# Selected configuration interaction with a rigorous bound on everything left out: 6 electrons in 5 orbitals of the molecule CCC1N=C1F

The molecule C₄H₆FN (SMILES CCC1N=C1F, with its heavy atoms numbered from the left). Bond lengths in Å: C1–C2 1.53; C1–H9 1.09. We keep 6 electrons in 5 localized RHF/6-31G orbitals, and freeze the other 40. Filled in the mean field: 1 = σ(C1–C2), 2 = sp(N), 3 = σ(C1–H9). Empty: 4 = σ*(C1–H9), 5 = σ*(C1–C2). The exchange integrals (pq|pq) listed below are rounded up, to keep the repulsion positive.

H = Σ h_pq E_pq + ½ Σ (pq|rs) (E_pq E_rs − δ_qr E_ps), where E_pq = a†_p↑ a_q↑ + a†_p↓ a_q↓. It is defined by these rounded integrals, in units of 5 millihartree, with h_pq = h_qp and (pq|rs) = (qp|rs) = (rs|pq). Any others are zero.
h11 = −498, h22 = −391, h33 = −475, h44 = −302, h55 = −320, h13 = −30, h14 = −10, h15 = −26, h25 = 1, h34 = −35, h35 = −13, h45 = −7
(11|11) = 135, (11|22) = 31, (11|33) = 80, (11|44) = 82, (11|55) = 124, (22|22) = 153, (22|33) = 24, (22|44) = 24, (22|55) = 31, (33|33) = 136, (33|44) = 126, (33|55) = 82, (44|44) = 127, (44|55) = 84, (55|55) = 123
(13|13) = 4, (14|14) = 4, (15|15) = 31, (34|34) = 32, (35|35) = 5, (45|45) = 5
(11|13) = 3, (11|14) = 1, (11|15) = −1, (11|34) = 18, (11|35) = 6, (11|45) = 1, (22|15) = −4, (22|34) = 1, (22|35) = 1, (33|13) = 4, (33|14) = 5, (33|15) = 19, (33|34) = −1, (33|35) = 1, (33|45) = 2, (44|13) = 3, (44|14) = 4, (44|15) = 20, (44|34) = −3, (44|45) = 1, (55|13) = 2, (55|15) = −1, (55|34) = 20, (55|35) = 4
(13|14) = 3, (13|15) = 2, (13|34) = 1, (13|35) = 3, (13|45) = 3, (14|15) = 1, (14|34) = −1, (14|35) = 3, (14|45) = 4, (15|34) = 8, (15|35) = −1, (15|45) = −1, (34|35) = 1, (34|45) = −1, (35|45) = 4

Proved bounds are rounded outwards, and the gaps between them come from the printed numbers. Means, estimates and other approximate numbers below are rounded one at a time, so a list of them can miss its exact total in the last digit, and one that shows as zero may just be small.

Let E be the lowest energy of 6 electrons with total spin 0. Diagonalizing H among a few configurations gives an upper bound, and second-order perturbation theory estimates what the others add. The aim is to turn that estimate into a lower bound, without using any matrix element between two of the others. Write n1 = E_11, T12 = E_12 + E_21 and so on.

## A cheap bound that depends only on the occupations

Let δn = n − (2, 2, 2, 0, 0), and let X_pq be δn_p for p = q and T_pq for p < q. Let W = ½ Σ (pq|rs) X_pq X_rs, summed over p ≤ q and r ≤ s. Then H − W is a one-electron operator, which is h plus the mean field's Hartree potential, less its Hartree energy and the self-interaction ½ Σ (pr|rq) E_pq:
H − W = −1844 − 93 δn1 − 51.5 δn2 − 83.5 δn3 + 78 δn4 + 72 δn5 − 18.5 T13 − 0.5 T14 − 0.5 T15 + T25 − 0.5 T34 − 2.5 T45
Completing the square on each T in W leaves a screened repulsion between the δn alone. Rounded, with its diagonal lowered until an exact Cholesky factorization shows that W − W′ is a sum of squares, it is
W′ = 55.5 δn1² + 75.5 δn2² + 57 δn3² + 52.5 δn4² + 51.5 δn5² + 27 δn1 δn2 + 81 δn1 δn3 + 85 δn1 δn4 + 104 δn1 δn5 + 26 δn2 δn3 + 26 δn2 δn4 + 28 δn2 δn5 + 105 δn3 δn4 + 84 δn3 δn5 + 88 δn4 δn5
Squaring a_p ± a_q and its adjoint shows that ±T_pq is at most n_p + n_q, at most 4 − n_p − n_q, and so at most 2. Bound each T in H − W by the first of these if the mean field puts fewer than two electrons in p and q, by the second if it puts more, and otherwise by 2. Then H ≥ M, where
M = −1849 − 74.5 δn1 − 51.5 δn2 − 65 δn3 + 75.5 δn4 + 69.5 δn5 + W′

From here on, write the occupations in a row, and measure energies from that of the mean-field determinant 22200, which is −1772. M is −77 there, so it is a poor bound by itself. But it is positive for most occupations, and only one of the 45 ways to occupy the orbitals with this spin has M ≤ 0:
22200: −77

## Completing the square on the coupling

Let P project on some chosen occupations, with all their spin couplings, and Q on the rest. Take an energy L below the M of all the rest, and let D = Q (M − L) Q and C = Q H P. Then
H − L = (D + C)† D⁻¹ (D + C) + Q (H − M) Q + [P (H − L) P − C† D⁻¹ C].
The first two terms are nonnegative, so E ≥ L whenever the small matrix in brackets is. That matrix is second-order perturbation theory, with M in its denominators in place of the true energies. In each round below, the matrix in brackets was checked to be positive in exact arithmetic, and the upper bound, which is the lowest eigenvalue of PHP rounded up, was checked too. We stop if the two bounds differ by less than 1 millihartree plus 12% of the upper bound's size. Start with P as the occupations just listed.

## Round 1

P has one state. The upper bound is 0.00, and the highest L that works is −9.63. The lowest eigenvector x of the matrix in brackets has its main weights of about 1.00 on 22200.
For the main occupations outside P, the table shows the length v of the part of Hx that has them, the mean energy H̄ of that part, and how much it lowers the energy of x in perturbation theory and in the bound. The table has up to ten of them, those for which its last column is largest.

| occupations | v | H̄ | M | v²/(H̄ − L) | v²/(M − L) |
| --- | --- | --- | --- | --- | --- |
| 22110 | 1.41 | 199.0 | 68 | 0.01 | 0.03 |
| 22020 | 32.00 | 345.0 | 222 | 2.89 | 4.42 |
| 22011 | 1.41 | 360.0 | 240 | 0.01 | 0.01 |
| 22002 | 5.00 | 447.0 | 290 | 0.05 | 0.08 |
| 21201 | 1.41 | 215.0 | 143 | 0.01 | 0.01 |
| 12120 | 1.41 | 363.0 | 237 | 0.01 | 0.01 |
| 12111 | 14.00 | 385.1 | 215 | 0.50 | 0.87 |
| 12102 | 1.41 | 347.0 | 225 | 0.01 | 0.01 |
| 02220 | 4.00 | 484.0 | 315 | 0.03 | 0.05 |
| 02202 | 31.00 | 350.0 | 223 | 2.67 | 4.13 |

Summed over everything outside P, with unrounded values, the energy of x is lowered by about 6.18 in perturbation theory and by 9.63 in the bound.
In the table, the difference is largest for 22020, 12111 and 02202, so move those into P.

## Round 2

P has five states. The upper bound is −6.02, and the highest L that works is −6.36. The lowest eigenvector x of the matrix in brackets has its main weights of about 0.98 on 22200.

Summed over everything outside P, with unrounded values, the energy of x is lowered by about 0.22 in perturbation theory and by 0.33 in the bound.
The two bounds are now close, so stop here.

## Result

So −1778.36 ≤ E ≤ −1778.02 is proved for this Hamiltonian. The window is 0.34 wide (about 1.7 millihartree), against the 6.02 by which the upper bound lies below the mean-field determinant. Diagonalizing in floating point gives E ≈ −1778.25, which isn't part of the proof.

# The same method for 6 electrons in 5 orbitals of the molecule CCC1N=C1F with its C1–H9 bond stretched to 1.55 Å

The molecule C₄H₆FN (SMILES CCC1N=C1F, with its heavy atoms numbered from the left), with its C1–H9 bond stretched from 1.09 to 1.55 Å. Bond lengths in Å: C1–C2 1.53. We keep 6 electrons in 5 localized RHF/6-31G orbitals, and freeze the other 40. Filled in the mean field: 1 = σ(C1–C2), 2 = sp(N), 3 = σ(C1–H9). Empty: 4 = σ*(C1–H9), 5 = σ*(C1–C2). The exchange integrals (pq|pq) listed below are rounded up, to keep the repulsion positive.

H = Σ h_pq E_pq + ½ Σ (pq|rs) (E_pq E_rs − δ_qr E_ps), where E_pq = a†_p↑ a_q↑ + a†_p↓ a_q↓. It is defined by these rounded integrals, in units of 5 millihartree, with h_pq = h_qp and (pq|rs) = (qp|rs) = (rs|pq). Any others are zero.
h11 = −485, h22 = −390, h33 = −392, h44 = −321, h55 = −302, h13 = −20, h14 = −7, h15 = −19, h25 = 1, h34 = −40, h35 = −10, h45 = −9
(11|11) = 136, (11|22) = 31, (11|33) = 71, (11|44) = 78, (11|55) = 124, (22|22) = 153, (22|33) = 23, (22|44) = 24, (22|55) = 32, (33|33) = 107, (33|44) = 106, (33|55) = 71, (44|44) = 113, (44|55) = 78, (55|55) = 123
(13|13) = 4, (14|14) = 4, (15|15) = 31, (34|34) = 33, (35|35) = 3, (45|45) = 5
(11|13) = 2, (11|34) = 22, (11|35) = 5, (11|45) = 1, (22|15) = −4, (22|34) = 1, (22|35) = 1, (33|13) = 4, (33|14) = 5, (33|15) = 15, (33|34) = −3, (33|35) = 1, (33|45) = 2, (44|13) = 3, (44|14) = 4, (44|15) = 18, (44|34) = 1, (44|45) = 1, (55|13) = 1, (55|14) = −1, (55|15) = −1, (55|34) = 22, (55|35) = 4
(13|14) = 3, (13|15) = 2, (13|34) = 2, (13|35) = 2, (13|45) = 3, (14|15) = 1, (14|35) = 2, (14|45) = 4, (15|34) = 9, (15|35) = −1, (15|45) = −1, (34|35) = 1, (34|45) = −1, (35|45) = 3

Let E be the lowest energy of 6 electrons with total spin 0.

## A cheap bound that depends only on the occupations

Let δn = n − (2, 2, 2, 0, 0), and let X_pq be δn_p for p = q and T_pq for p < q. Let W = ½ Σ (pq|rs) X_pq X_rs, summed over p ≤ q and r ≤ s. Then H − W is a one-electron operator, which is h plus the mean field's Hartree potential, less its Hartree energy and the self-interaction ½ Σ (pr|rq) E_pq:
H − W = −1717 − 96.5 δn1 − 52.5 δn2 − 63.5 δn3 + 17.5 δn4 + 71 δn5 − 10.5 T13 + 0.5 T14 + 0.5 T15 + T25 − 2 T34 + T35 − 4.5 T45
Completing the square on each T in W leaves a screened repulsion between the δn alone. Rounded, with its diagonal lowered until an exact Cholesky factorization shows that W − W′ is a sum of squares, it is
W′ = 54 δn1² + 74.5 δn2² + 40.5 δn3² + 45.5 δn4² + 49 δn5² + 27 δn1 δn2 + 74 δn1 δn3 + 80 δn1 δn4 + 100 δn1 δn5 + 23 δn2 δn3 + 25 δn2 δn4 + 28 δn2 δn5 + 85 δn3 δn4 + 76 δn3 δn5 + 82 δn4 δn5
Squaring a_p ± a_q and its adjoint shows that ±T_pq is at most n_p + n_q, at most 4 − n_p − n_q, and so at most 2. Bound each T in H − W by the first of these if the mean field puts fewer than two electrons in p and q, by the second if it puts more, and otherwise by 2. Then H ≥ M, where
M = −1727 − 86 δn1 − 52.5 δn2 − 53 δn3 + 13 δn4 + 66.5 δn5 + W′

From here on, write the occupations in a row, and measure energies from that of the mean-field determinant 22200, which is −1646. M is −81 there, so it is a poor bound by itself. But it is positive for most occupations, and only two of the 45 ways to occupy the orbitals with this spin have M ≤ 0:
22200: −81, 22110: −14

## Completing the square on the coupling

In each round below, the matrix in brackets was checked to be positive in exact arithmetic, and the upper bound, which is the lowest eigenvalue of PHP rounded up, was checked too. Start with P as the occupations just listed.

## Round 1

P has two states. The upper bound is 0.00, and the highest L that works is −20.22. The lowest eigenvector x of the matrix in brackets has its main weights of about 1.00 on 22200.

| occupations | v | H̄ | M | v²/(H̄ − L) | v²/(M − L) |
| --- | --- | --- | --- | --- | --- |
| 22101 | 1.29 | 154.0 | 52 | 0.01 | 0.02 |
| 22020 | 33.13 | 180.0 | 55 | 5.48 | 14.59 |
| 22011 | 1.39 | 250.0 | 121 | 0.01 | 0.01 |
| 22002 | 3.11 | 390.0 | 212 | 0.02 | 0.04 |
| 21201 | 1.41 | 215.0 | 133.5 | 0.01 | 0.01 |
| 12210 | 1.69 | 137.0 | 37.5 | 0.02 | 0.05 |
| 12201 | 1.80 | 205.0 | 74.5 | 0.01 | 0.03 |
| 12111 | 16.48 | 318.6 | 141.5 | 0.80 | 1.68 |
| 02220 | 3.89 | 359.0 | 195 | 0.04 | 0.07 |
| 02202 | 30.99 | 359.0 | 236 | 2.53 | 3.75 |

Summed over everything outside P, with unrounded values, the energy of x is lowered by about 8.95 in perturbation theory and by 20.29 in the bound.
In the table, the difference is largest for 22020, so move that into P.

## Round 2

P has three states. The upper bound is −5.86, and the highest L that works is −11.39. The lowest eigenvector x of the matrix in brackets has its main weights of about 0.97 on 22200 and 0.03 on 22020.

| occupations | v | H̄ | M | v²/(H̄ − L) | v²/(M − L) |
| --- | --- | --- | --- | --- | --- |
| 22101 | 1.56 | 154.0 | 52 | 0.01 | 0.04 |
| 22011 | 3.06 | 250.0 | 121 | 0.04 | 0.07 |
| 22002 | 2.17 | 390.0 | 212 | 0.01 | 0.02 |
| 12210 | 2.04 | 137.0 | 37.5 | 0.03 | 0.09 |
| 12201 | 1.62 | 205.0 | 74.5 | 0.01 | 0.03 |
| 12120 | 2.92 | 223.0 | 104.5 | 0.04 | 0.07 |
| 12111 | 13.96 | 313.2 | 141.5 | 0.60 | 1.27 |
| 02220 | 3.19 | 359.0 | 195 | 0.03 | 0.05 |
| 02202 | 30.54 | 359.0 | 236 | 2.52 | 3.77 |
| 02022 | 5.28 | 535.0 | 372 | 0.05 | 0.07 |

Summed over everything outside P, with unrounded values, the energy of x is lowered by about 3.36 in perturbation theory and by 5.53 in the bound.
In the table, the difference is largest for 12111 and 02202, so move those into P.

## Round 3

P has six states. The upper bound is −8.93, and the highest L that works is −9.57. The lowest eigenvector x of the matrix in brackets has its main weights of about 0.96 on 22200 and 0.03 on 22020.

Summed over everything outside P, with unrounded values, the energy of x is lowered by about 0.35 in perturbation theory and by 0.65 in the bound.
The two bounds are now close, so stop here.

## Result

So −1655.57 ≤ E ≤ −1654.93 is proved for this Hamiltonian. The window is 0.64 wide (about 3.2 millihartree), against the 8.93 by which the upper bound lies below the mean-field determinant. Diagonalizing in floating point gives E ≈ −1655.26, which isn't part of the proof.

# The same method for 6 electrons in 5 orbitals of the molecule CCC1N=C1F with its C1–H9 bond stretched to 2.85 Å

The molecule C₄H₆FN (SMILES CCC1N=C1F, with its heavy atoms numbered from the left), with its C1–H9 bond stretched from 1.09 to 2.85 Å. Bond lengths in Å: C1–C2 1.53. We keep 6 electrons in 5 localized RHF/6-31G orbitals, and freeze the other 40. Filled in the mean field: 1 = σ(C1–C2), 2 = sp(N), 3 = σ(C1–H9). Empty: 4 = σ*(C1–H9), 5 = σ*(C1–C2). The exchange integrals (pq|pq) listed below are rounded up, to keep the repulsion positive.

H = Σ h_pq E_pq + ½ Σ (pq|rs) (E_pq E_rs − δ_qr E_ps), where E_pq = a†_p↑ a_q↑ + a†_p↓ a_q↓. It is defined by these rounded integrals, in units of 5 millihartree, with h_pq = h_qp and (pq|rs) = (qp|rs) = (rs|pq). Any others are zero.
h11 = −460, h22 = −387, h33 = −287, h44 = −303, h55 = −277, h13 = −3, h14 = −2, h15 = −11, h23 = −1, h25 = 1, h34 = −48, h35 = −9, h45 = −10
(11|11) = 137, (11|22) = 31, (11|33) = 55, (11|44) = 74, (11|55) = 124, (22|22) = 153, (22|33) = 21, (22|44) = 23, (22|55) = 32, (33|33) = 77, (33|44) = 77, (33|55) = 53, (44|44) = 90, (44|55) = 73, (55|55) = 123
(13|13) = 3, (14|14) = 5, (15|15) = 31, (24|24) = 1, (34|34) = 35, (35|35) = 3, (45|45) = 5
(11|13) = −2, (11|14) = −2, (11|15) = 2, (11|34) = 27, (11|35) = 6, (11|45) = −2, (22|15) = −4, (22|24) = −1, (22|34) = 3, (22|35) = 1, (33|13) = 2, (33|14) = 3, (33|15) = 9, (33|34) = −9, (33|35) = −1, (33|45) = 2, (44|13) = 2, (44|14) = 2, (44|15) = 16, (44|34) = 7, (55|13) = −2, (55|14) = −1, (55|15) = −2, (55|34) = 26, (55|35) = 5, (55|45) = −2
(13|14) = 3, (13|15) = 3, (13|34) = 1, (13|35) = 1, (13|45) = 3, (14|15) = 1, (14|35) = 2, (14|45) = 4, (15|34) = 9, (15|35) = −1, (15|45) = −1, (34|35) = 3, (34|45) = −2, (35|45) = 2

Let E be the lowest energy of 6 electrons with total spin 0.

## A cheap bound that depends only on the occupations

Let δn = n − (2, 2, 2, 0, 0), and let X_pq be δn_p for p = q and T_pq for p < q. Let W = ½ Σ (pq|rs) X_pq X_rs, summed over p ≤ q and r ≤ s. Then H − W is a one-electron operator, which is h plus the mean field's Hartree potential, less its Hartree energy and the self-interaction ½ Σ (pr|rq) E_pq:
H − W = −1554 − 102 δn1 − 54 δn2 − 40 δn3 − 23 δn4 + 60 δn5 − 2.5 T13 + 0.5 T15 − T23 − 1.5 T24 + T25 − 7.5 T34 + 0.5 T35 − 11 T45
Completing the square on each T in W leaves a screened repulsion between the δn alone. Rounded, with its diagonal lowered until an exact Cholesky factorization shows that W − W′ is a sum of squares, it is
W′ = 51.5 δn1² + 75 δn2² + 33.5 δn3² + 40 δn4² + 47.5 δn5² + 28 δn1 δn2 + 66 δn1 δn3 + 72 δn1 δn4 + 95 δn1 δn5 + 24 δn2 δn3 + 25 δn2 δn4 + 28 δn2 δn5 + 72 δn3 δn4 + 64 δn3 δn5 + 72 δn4 δn5
Squaring a_p ± a_q and its adjoint shows that ±T_pq is at most n_p + n_q, at most 4 − n_p − n_q, and so at most 2. Bound each T in H − W by the first of these if the mean field puts fewer than two electrons in p and q, by the second if it puts more, and otherwise by 2. Then H ≥ M, where
M = −1576 − 99.5 δn1 − 53 δn2 − 36.5 δn3 − 34 δn4 + 49 δn5 + W′

From here on, write the occupations in a row, and measure energies from that of the mean-field determinant 22200, which is −1479. M is −97 there, so it is a poor bound by itself. But it is positive for most occupations, and only five of the 45 ways to occupy the orbitals with this spin have M ≤ 0:
22200: −97, 22110: −93, 22020: −86, 12210: −12, 12120: −6

## Completing the square on the coupling

In each round below, the matrix in brackets was checked to be positive in exact arithmetic, and the upper bound, which is the lowest eigenvalue of PHP rounded up, was checked too. Start with P as the occupations just listed.

## Round 1

P has five states. The upper bound is −17.59, and the highest L that works is −27.79. The lowest eigenvector x of the matrix in brackets has its main weights of about 0.74 on 22200, 0.02 on 22110 and 0.24 on 22020.

| occupations | v | H̄ | M | v²/(H̄ − L) | v²/(M − L) |
| --- | --- | --- | --- | --- | --- |
| 22101 | 1.12 | 121.0 | 5.5 | 0.01 | 0.04 |
| 22011 | 14.15 | 166.0 | 12.5 | 1.03 | 4.97 |
| 21210 | 1.08 | 113.0 | 12 | 0.01 | 0.03 |
| 12201 | 2.40 | 199.0 | 55.5 | 0.03 | 0.07 |
| 12111 | 10.18 | 210.6 | 61.5 | 0.43 | 1.16 |
| 12021 | 5.24 | 260.0 | 70.5 | 0.10 | 0.28 |
| 02220 | 2.13 | 257.0 | 112 | 0.02 | 0.03 |
| 02202 | 26.72 | 348.0 | 216 | 1.90 | 2.93 |
| 02112 | 4.23 | 408.0 | 224 | 0.04 | 0.07 |
| 02022 | 15.20 | 411.0 | 235 | 0.53 | 0.88 |

Summed over everything outside P, with unrounded values, the energy of x is lowered by about 4.12 in perturbation theory and by 10.52 in the bound.
In the table, the difference is largest for 22011 and 02202, so move those into P.

## Round 2

P has seven states. The upper bound is −20.57, and the highest L that works is −23.37. The lowest eigenvector x of the matrix in brackets has its main weights of about 0.76 on 22200, 0.02 on 22110 and 0.20 on 22020.

| occupations | v | H̄ | M | v²/(H̄ − L) | v²/(M − L) |
| --- | --- | --- | --- | --- | --- |
| 22101 | 1.81 | 121.0 | 5.5 | 0.02 | 0.11 |
| 22002 | 2.53 | 330.0 | 142 | 0.02 | 0.04 |
| 21210 | 1.08 | 113.0 | 12 | 0.01 | 0.03 |
| 12201 | 3.10 | 199.0 | 55.5 | 0.04 | 0.12 |
| 12111 | 9.58 | 209.0 | 61.5 | 0.39 | 1.08 |
| 12102 | 2.21 | 290.0 | 160 | 0.02 | 0.03 |
| 12021 | 4.56 | 260.0 | 70.5 | 0.07 | 0.22 |
| 02220 | 1.84 | 257.0 | 112 | 0.01 | 0.03 |
| 02112 | 5.00 | 408.0 | 224 | 0.06 | 0.10 |
| 02022 | 16.62 | 411.0 | 235 | 0.64 | 1.07 |

Summed over everything outside P, with unrounded values, the energy of x is lowered by about 1.32 in perturbation theory and by 2.90 in the bound.
In the table, the difference is largest for 12111, 12021 and 02022, so move those into P.

## Round 3

P has eleven states. The upper bound is −21.73, and the highest L that works is −22.32. The lowest eigenvector x of the matrix in brackets has its main weights of about 0.75 on 22200, 0.02 on 22110 and 0.21 on 22020.

Summed over everything outside P, with unrounded values, the energy of x is lowered by about 0.28 in perturbation theory and by 0.69 in the bound.
The two bounds are now close, so stop here.

## Result

So −1501.32 ≤ E ≤ −1500.73 is proved for this Hamiltonian. The window is 0.59 wide (about 2.9 millihartree), against the 21.73 by which the upper bound lies below the mean-field determinant. Diagonalizing in floating point gives E ≈ −1500.96, which isn't part of the proof.

# The same method for 3 electrons in 4 orbitals of the radical cation of cyclopentadienone

C₅H₄O⁺, the radical cation of cyclopentadienone (SMILES O=C1C=CC=C1, with its heavy atoms numbered from the left). Bond lengths in Å: C3–C4, C5–C6 1.35; C4–C5 1.46. We keep 3 electrons in 4 delocalized ROHF/6-31G orbitals of the doublet, named by their main parts, and freeze the other 38. Filled in the mean field: 1 = p(C3) + p(C4) + p(C5) + p(C6). Half filled: 2 = p(C3) + p(C4) − p(C5) − p(C6). Empty: 3 = p(C3) − p(C4) − p(C5) + p(C6), 4 = p(C3) − p(C4) + p(C5) − p(C6). The exchange integrals (pq|pq) listed below are rounded up, to keep the repulsion positive.

H = Σ h_pq E_pq + ½ Σ (pq|rs) (E_pq E_rs − δ_qr E_ps), where E_pq = a†_p↑ a_q↑ + a†_p↓ a_q↓. It is defined by these rounded integrals, in millihartree, with h_pq = h_qp and (pq|rs) = (qp|rs) = (rs|pq). Any others are zero.
h11 = −1352, h22 = −1180, h33 = −1003, h44 = −905, h13 = 38, h24 = 42
(11|11) = 357, (11|22) = 333, (11|33) = 340, (11|44) = 371, (22|22) = 349, (22|33) = 349, (22|44) = 344, (33|33) = 361, (33|44) = 359, (44|44) = 407
(12|12) = 97, (13|13) = 74, (14|14) = 66, (23|23) = 83, (24|24) = 76, (34|34) = 116
(11|13) = −32, (11|24) = −32, (22|13) = 19, (22|24) = 17, (33|13) = 11, (33|24) = 13, (44|13) = −45, (44|24) = −46
(12|14) = −23, (12|23) = 49, (12|34) = 101, (13|24) = 72, (14|23) = 47, (14|34) = −30, (23|34) = 48

Let E be the lowest energy of 3 electrons with total spin 1/2.

## A cheap bound that depends only on the occupations

Let δn = n − (2, 1, 0, 0), and let X_pq be δn_p for p = q and T_pq for p < q. Let W = ½ Σ (pq|rs) X_pq X_rs, summed over p ≤ q and r ≤ s. Then H − W is a one-electron operator, which is h plus the mean field's Hartree potential, less its Hartree energy and the self-interaction ½ Σ (pr|rq) E_pq:
H − W = −3226 − 602 δn1 − 467.5 δn2 − 291 δn3 − 151.5 δn4 − 6 T13 − 3 T24
Completing the square on each T in W leaves a screened repulsion between the δn alone. Rounded, with its diagonal lowered until an exact Cholesky factorization shows that W − W′ is a sum of squares, it is
W′ = 171 δn1² + 171.5 δn2² + 178.5 δn3² + 189 δn4² + 341 δn1 δn2 + 345 δn1 δn3 + 351 δn1 δn4 + 347 δn2 δn3 + 355 δn2 δn4 + 367 δn3 δn4
Squaring a_p ± a_q and its adjoint shows that ±T_pq is at most n_p + n_q, at most 4 − n_p − n_q, and so at most 2. Bound each T in H − W by the first of these if the mean field puts fewer than two electrons in p and q, by the second if it puts more, and otherwise by 2. Then H ≥ M, where
M = −3241 − 602 δn1 − 470.5 δn2 − 291 δn3 − 154.5 δn4 + W′

From here on, write the occupations in a row, and measure energies from that of the mean-field determinant 2100, which is −2958. M is −283 there, so it is a poor bound by itself. But it is positive for most occupations, and only three of the 16 ways to occupy the orbitals with this spin have M ≤ 0:
2100: −283, 2010: −100.5, 1200: −150

## Completing the square on the coupling

In each round below, the matrix in brackets was checked to be positive in exact arithmetic, and the upper bound, which is the lowest eigenvalue of PHP rounded up, was checked too. Start with P as the occupations just listed.

## Round 1

P has three states. The upper bound is 0.0, and the highest L that works is −72.8. The lowest eigenvector x of the matrix in brackets has its main weights of about 1.00 on 2100.

| occupations | v | H̄ | M | v²/(H̄ − L) | v²/(M − L) |
| --- | --- | --- | --- | --- | --- |
| 2001 | 1.0 | 382 | 38.5 | 0.0 | 0.0 |
| 1110 | 60.0 | 461 | 32.5 | 6.7 | 34.2 |
| 1011 | 89.5 | 808 | 364 | 9.1 | 18.3 |
| 0201 | 23.0 | 654 | 311.5 | 0.7 | 1.4 |
| 0120 | 74.0 | 748 | 357 | 6.7 | 12.7 |
| 0102 | 66.0 | 987 | 648 | 4.1 | 6.0 |

Summed over everything outside P, with unrounded values, the energy of x is lowered by about 27.4 in perturbation theory and by 72.7 in the bound.
In the table, the difference is largest for 1110, 1011 and 0120, so move those into P.

## Round 2

P has eight states. The upper bound is −25.5, and the highest L that works is −33.7. The lowest eigenvector x of the matrix in brackets has its main weights of about 0.95 on 2100 and 0.03 on 1110.

| occupations | v | H̄ | M | v²/(H̄ − L) | v²/(M − L) |
| --- | --- | --- | --- | --- | --- |
| 2001 | 15.1 | 382 | 38.5 | 0.5 | 3.2 |
| 0201 | 13.2 | 654 | 311.5 | 0.3 | 0.5 |
| 0102 | 64.7 | 987 | 648 | 4.1 | 6.1 |
| 0021 | 2.3 | 1010 | 698.5 | 0.0 | 0.0 |

Summed over everything outside P, with unrounded values, the energy of x is lowered by about 4.9 in perturbation theory and by 9.8 in the bound.
In the table, the difference is largest for 2001 and 0102, so move those into P.

## Round 3

P has ten states. The upper bound is −29.7, and the highest L that works is −30.7. The lowest eigenvector x of the matrix in brackets has its main weights of about 0.96 on 2100.

Summed over everything outside P, with unrounded values, the energy of x is lowered by about 0.6 in perturbation theory and by 1.1 in the bound.
The two bounds are now close, so stop here.

## Result

So −2988.7 ≤ E ≤ −2987.7 is proved for this Hamiltonian. The window is 1.0 millihartree wide, against the 29.7 by which the upper bound lies below the mean-field determinant. Diagonalizing in floating point gives E ≈ −2988.2, which isn't part of the proof.

# The same method for one C–C π bond and three empty orbitals of lithium acetylide

Lithium acetylide (C₂HLi, SMILES [Li]C#C, with its heavy atoms numbered from the left). It lies along z. Bond lengths in Å: C2–C3 1.21. We keep 2 electrons in 6 localized RHF/def2-SVP orbitals, and freeze the other 14. Filled in the mean field: 1 = πy(C2–C3). Empty: 2 = sp(Li), 3 = px(Li), 4 = py(Li), 5 = πy*(C2–C3), 6 = outer πy(C2–C3). Outer orbitals lie beyond the valence shells. The exchange integrals (pq|pq) listed below are rounded up, to keep the repulsion positive.

H = Σ h_pq E_pq + ½ Σ (pq|rs) (E_pq E_rs − δ_qr E_ps), where E_pq = a†_p↑ a_q↑ + a†_p↓ a_q↓. It is defined by these rounded integrals, in units of 10 millihartree, with h_pq = h_qp and (pq|rs) = (qp|rs) = (rs|pq). Any others are zero.
h11 = −78, h22 = −24, h33 = −23, h44 = −22, h55 = −41, h66 = 7, h14 = 5, h16 = 9, h45 = −5, h46 = −3, h56 = 2
(11|11) = 46, (11|22) = 14, (11|33) = 18, (11|44) = 19, (11|55) = 47, (11|66) = 40, (22|22) = 30, (22|33) = 23, (22|44) = 23, (22|55) = 14, (22|66) = 13, (33|33) = 26, (33|44) = 23, (33|55) = 19, (33|66) = 17, (44|44) = 26, (44|55) = 20, (44|66) = 18, (55|55) = 52, (55|66) = 41, (66|66) = 38
(14|14) = 2, (15|15) = 13, (16|16) = 7, (23|23) = 4, (24|24) = 4, (26|26) = 1, (34|34) = 2, (45|45) = 1, (46|46) = 2, (56|56) = 5
(11|14) = −5, (11|16) = −9, (11|46) = 5, (11|56) = 2, (22|14) = 1, (22|15) = 2, (22|16) = −1, (22|45) = −1, (22|46) = −2, (33|14) = 1, (33|15) = 3, (33|16) = −1, (33|46) = −1, (44|14) = 1, (44|15) = 3, (44|16) = −1, (44|46) = −1, (55|14) = −5, (55|15) = 1, (55|16) = −10, (55|46) = 5, (55|56) = 1, (66|14) = −4, (66|15) = −3, (66|16) = −7, (66|45) = 1, (66|46) = 4, (66|56) = 2
(14|16) = 2, (14|46) = −1, (15|16) = 1, (15|45) = −3, (15|56) = −5, (16|46) = −2, (16|56) = −2, (24|26) = −1, (45|56) = 1

Let E be the lowest energy of 2 electrons with total spin 0.

## A cheap bound that depends only on the occupations

Let δn = n − (2, 0, 0, 0, 0, 0), and let X_pq be δn_p for p = q and T_pq for p < q. Let W = ½ Σ (pq|rs) X_pq X_rs, summed over p ≤ q and r ≤ s. Then H − W is a one-electron operator, which is h plus the mean field's Hartree potential, less its Hartree energy and the self-interaction ½ Σ (pr|rq) E_pq:
H − W = −132 − 20 δn1 − 15.5 δn2 − 3 δn3 − 2.5 δn4 + 17.5 δn5 + 60.5 δn6 − 0.5 T14 + 0.5 T15 + 2 T16 − 5 T45 + 4.5 T46 + 4 T56
Completing the square on each T in W leaves a screened repulsion between the δn alone. Rounded, with its diagonal lowered until an exact Cholesky factorization shows that W − W′ is a sum of squares, it is
W′ = 12.5 δn1² + 11.5 δn2² + 9.5 δn3² + 9.5 δn4² + 15 δn5² + 12 δn6² + 18 δn1 δn2 + 19 δn1 δn3 + 20 δn1 δn4 + 28 δn1 δn5 + 26 δn1 δn6 + 21 δn2 δn3 + 21 δn2 δn4 + 17 δn2 δn5 + 17 δn2 δn6 + 18 δn3 δn4 + 19 δn3 δn5 + 18 δn3 δn6 + 20 δn4 δn5 + 19 δn4 δn6 + 26 δn5 δn6
Squaring a_p ± a_q and its adjoint shows that ±T_pq is at most n_p + n_q, at most 4 − n_p − n_q, and so at most 2. Bound each T in H − W by the first of these if the mean field puts fewer than two electrons in p and q, by the second if it puts more, and otherwise by 2. Then H ≥ M, where
M = −138 − 20 δn1 − 15.5 δn2 − 3 δn3 − 12 δn4 + 8.5 δn5 + 52 δn6 + W′

From here on, write the occupations in a row, and measure energies from that of the mean-field determinant 200000, which is −110. M is −28 there, so it is a poor bound by itself. But it is positive for most occupations, and only six of the 21 ways to occupy the orbitals with this spin have M ≤ 0:
200000: −28, 110000: −17.5, 101000: −8, 100100: −18, 100010: 0, 000200: −4

## Completing the square on the coupling

In each round below, the matrix in brackets was checked to be positive in exact arithmetic, and the upper bound, which is the lowest eigenvalue of PHP rounded up, was checked too. Start with P as the occupations just listed.

## Round 1

P has six states. The upper bound is −0.04, and the highest L that works is −5.83. The lowest eigenvector x of the matrix in brackets has its main weights of about 1.00 on 200000.

| occupations | v | H̄ | M | v²/(H̄ − L) | v²/(M − L) |
| --- | --- | --- | --- | --- | --- |
| 100001 | 0.13 | 86.0 | 42.5 | 0.00 | 0.00 |
| 020000 | 0.06 | 92.0 | 5 | 0.00 | 0.00 |
| 002000 | 0.03 | 90.0 | 18 | 0.00 | 0.00 |
| 000110 | 0.02 | 68.0 | 7 | 0.00 | 0.00 |
| 000101 | 2.64 | 115.0 | 50.5 | 0.06 | 0.12 |
| 000020 | 13.14 | 80.0 | 27 | 2.01 | 5.26 |
| 000011 | 1.41 | 122.0 | 67.5 | 0.02 | 0.03 |
| 000002 | 7.07 | 162.0 | 110 | 0.30 | 0.43 |

Summed over everything outside P, with unrounded values, the energy of x is lowered by about 2.38 in perturbation theory and by 5.84 in the bound.
In the table, the difference is largest for 000020, so move that into P.

## Round 2

P has seven states. The upper bound is −2.10, and the highest L that works is −2.78. The lowest eigenvector x of the matrix in brackets has its main weights of about 0.97 on 200000 and 0.03 on 000020.

| occupations | v | H̄ | M | v²/(H̄ − L) | v²/(M − L) |
| --- | --- | --- | --- | --- | --- |
| 100001 | 1.23 | 86.0 | 42.5 | 0.02 | 0.03 |
| 020000 | 0.14 | 92.0 | 5 | 0.00 | 0.00 |
| 002000 | 0.07 | 90.0 | 18 | 0.00 | 0.00 |
| 000110 | 1.45 | 68.0 | 7 | 0.03 | 0.21 |
| 000101 | 2.82 | 115.0 | 50.5 | 0.07 | 0.15 |
| 000011 | 0.72 | 122.0 | 67.5 | 0.00 | 0.01 |
| 000002 | 5.99 | 162.0 | 110 | 0.22 | 0.32 |

Summed over everything outside P, with unrounded values, the energy of x is lowered by about 0.34 in perturbation theory and by 0.73 in the bound.
In the table, the difference is largest for 000110, 000101 and 000002, so move those into P.

## Round 3

P has ten states. The upper bound is −2.40, and the highest L that works is −2.44. The lowest eigenvector x of the matrix in brackets has its main weights of about 0.97 on 200000 and 0.02 on 000020.

Summed over everything outside P, with unrounded values, the energy of x is lowered by about 0.01 in perturbation theory and by 0.03 in the bound.
The two bounds are now close, so stop here.

## Result

So −112.44 ≤ E ≤ −112.40 is proved for this Hamiltonian. The window is 0.04 wide (about 0.40 millihartree), against the 2.4 by which the upper bound lies below the mean-field determinant. Diagonalizing in floating point gives E ≈ −112.42, which isn't part of the proof.